Nucleation of superconductivity in a film in a uniform magnetic field

The linearized Ginzburg–Landau operator H = −∂²/∂x² + (−i∂/∂y − A(x))² acts in the continuum strip, with ∂ψ/∂x = 0 at x = 0 and ψ = 0 at x = 1. The field B = A′ is 1 for 0 < x < 1, and A(0) = 0. Enclose E, the bottom of the spectrum.

Bounds are rounded outwards (lower ones down, upper ones up), and the parabolas' minima are rounded down. Gaps come from the printed numbers.

Here A = x. For ψ = e^(iky)f(x), the potential for f is (A − k)², with lowest level E(k).

From above, take f = 1 − x² on 0 < x < 1.
x | ∫f² | ∫f′² | ∫Af² | ∫A²f²
0 to 1 | 8/15 | 4/3 | 1/6 | 8/105
The best k is ⟨A⟩ ≈ 0.3125, with energy 2.5000 + 0.1429 − 0.0977, so E ≤ 2.546.

A ranges from 0 to 1, and beyond those k the potential only rises. In between, E(k) − k² is a minimum of functions linear in k, so it's concave and lies above its chords. Fine step potentials bound E(k) at each node:
k | E(k) ≥ | parabola below E back to the last node (rounded) | its minimum
0 | 2.596 | – | –
1 | 2.999 | k² − 0.5970k + 2.5960 | 2.506 at 0.30
The weakest stretch, 0 to 1, gives E ≥ 2.506.

Finite elements at k = 0.297 give E ≤ 2.509604. Adding nodes where the bound is weakest, with each E(k) bounded to five places:
nodes | weakest k | lower | gap/max abs(B) | seconds
2 | 0.30 | 2.5078 | 0.0018 | 0.02
3 | 0.30 | 2.509559 | 4.5e-5 | 0.02
With 3 nodes, the parabolas stay above the unrounded upper bound outside [0, 1], so any minimizing k lies there.

At k = 0.297, ⟨x⟩ ≈ 0.30, ⟨(A − k)²⟩ ≈ 0.0421 and E″ ≈ 2.0 (uncertified).